Flux 0 or π in the Hubbard model on the two-leg ladder

Spin-½ electrons move on an infinite one-dimensional lattice with sites A and B in each cell. Each cell's bonds, with the far end's cell offset in brackets, are of two types:
  α (legs): A–A(1), B–B(1), with t = 1
  β (rungs): A–B, with t = 1.5
Each site has three bonds.

  H = −Σ_bonds t T_ij + Σ_sites U d_i,

with T_ij = Σ_σ (c†_iσ c_jσ + h.c.), n_i = n_i↑ + n_i↓ and d_i = n_i↑ n_i↓. Here U = 10. In a second model t has the opposite sign on A–A(1), in every cell. Which has the lower ground-state energy per site e, at n = 1/4, 1/2, 3/4, 1 and 5/4 electrons per site?

Bounds are rounded outwards (lower ones down, upper ones up), and a tiny safety margin can shift even round values. Gaps come from the printed numbers.

Only the product of signs around a ring matters. The mean diagonal element of the k-th power of the matrix −t_ij sums closed walks of k steps. For k = 2 to 6 it is 4.25, 0, 38.0625, 0 and 385.765625 in the first model, and 4.25, 0, 20.0625, 0 and 102.265625 in the second, so rings of four sites tell them apart.

Lower bounds come from Anderson's argument. In a symmetry-averaged state equivalent terms have equal means, so one cell of H − μ Σ n_i has the same mean as any cluster operator h with the same total coefficient for each type of term. That mean is at least the lowest level of h over all particle numbers. All sites are equivalent. In the second model the symmetries may change signs of c, so within a type a hopping on a reversed bond counts with a minus sign. The coefficients are optimized on the sites A0 B0 A1 B1, and then on A0 B0 A1 B1 A2 B2 A3 B3, there with T_ij and S_i·S_j allowed on further pairs (S_i the spin at i), in 5 s a point. Sites are named by position, so B1 is site B of cell 1. Upper bounds are from matrix-product states of bond dimension up to 56. The gap between the two is given relative to the energy that the upper bound gains over uncorrelated sites, filled at random so as to minimize just the on-site terms.

For the first model at n = 3/4, with sites numbered from 1 as listed, the coefficients on four sites, at μ = 1.07, round to
  h = −2(T_13 + T_24)/2 − 1.5(T_12 + T_34)/2 + 20(d_1 + d_2 + d_3 + d_4)/4 − 2.14(n_1 + n_2 + n_3 + n_4)/4.
With 0, 1, 2, … electrons the lowest levels are about 0.00, −2.29, −3.970, −3.972, −3.72, −0.04, 3.89, 9.50, 15.72. The proved minimum gives e ≥ [−3.9725 + 1.07 × 1.5]/2 ≥ −1.184.

For the second, the coefficients on four sites, at μ = 0.13, round to
  h = T_13 − T_24 − 1.5(T_12 + T_34)/2 + 10(d_1 + d_3)/2 + 10(d_2 + d_4)/2 − 0.13(n_1 + n_3)/2 − 0.13(n_2 + n_4)/2.
The levels are about 0.00, −1.32, −2.630, −2.632, −2.11, 2.24, 7.11, 13.29, 19.48. The proved minimum gives e ≥ [−2.6322 + 0.13 × 1.5]/2 ≥ −1.219.

The table's other lower bounds, including all those on 8 sites, come from separate certificates that are not shown. Unless stated otherwise, what follows uses the better lower bound in each row.
n | model | lower bound, 4 sites | lower bound, 8 sites | upper bound | uncorrelated sites | gap
1/4 | first | −0.876 | −0.812 | −0.763 | 0 | 6.4%
1/4 | second | −0.626 | −0.626 | −0.586 | 0 | 6.8%
1/2 | first | −1.451 | −1.174 | −1.109 | 0 | 5.9%
1/2 | second | −1.251 | −1.057 | −1.015 | 0 | 4.1%
3/4 | first | −1.184 | −0.993 | −0.941 | 0 | 5.5%
3/4 | second | −1.219 | −1.039 | −0.968 | 0 | 7.3%
1 | first | −0.789 | −0.523 | −0.512 | 0 | 2.1%
1 | second | −0.928 | −0.603 | −0.593 | 0 | 1.7%
5/4 | first | 1.316 | 1.507 | 1.559 | 2.500 | 5.5%
5/4 | second | 1.281 | 1.461 | 1.532 | 2.500 | 7.3%

The second energy minus the first lies, at
  n = 1/4: between −0.626 + 0.763 = 0.137 and −0.586 + 0.812 = 0.226, so the first model is lower.
  n = 1/2: between −1.057 + 1.109 = 0.052 and −1.015 + 1.174 = 0.159, so the first model is lower.
  n = 3/4: between −1.039 + 0.941 = −0.098 and −0.968 + 0.993 = 0.025, so these bounds do not decide. The trial energies differ by −0.027.
  n = 1: between −0.603 + 0.512 = −0.091 and −0.593 + 0.523 = −0.07, so the second model is lower.
  n = 5/4: between 1.461 − 1.559 = −0.098 and 1.532 − 1.507 = 0.025, so these bounds do not decide. The trial energies differ by −0.027.
The 4-site bounds already decide n = 1/4. By continuity the two energies cross between n = 1/2 and 1.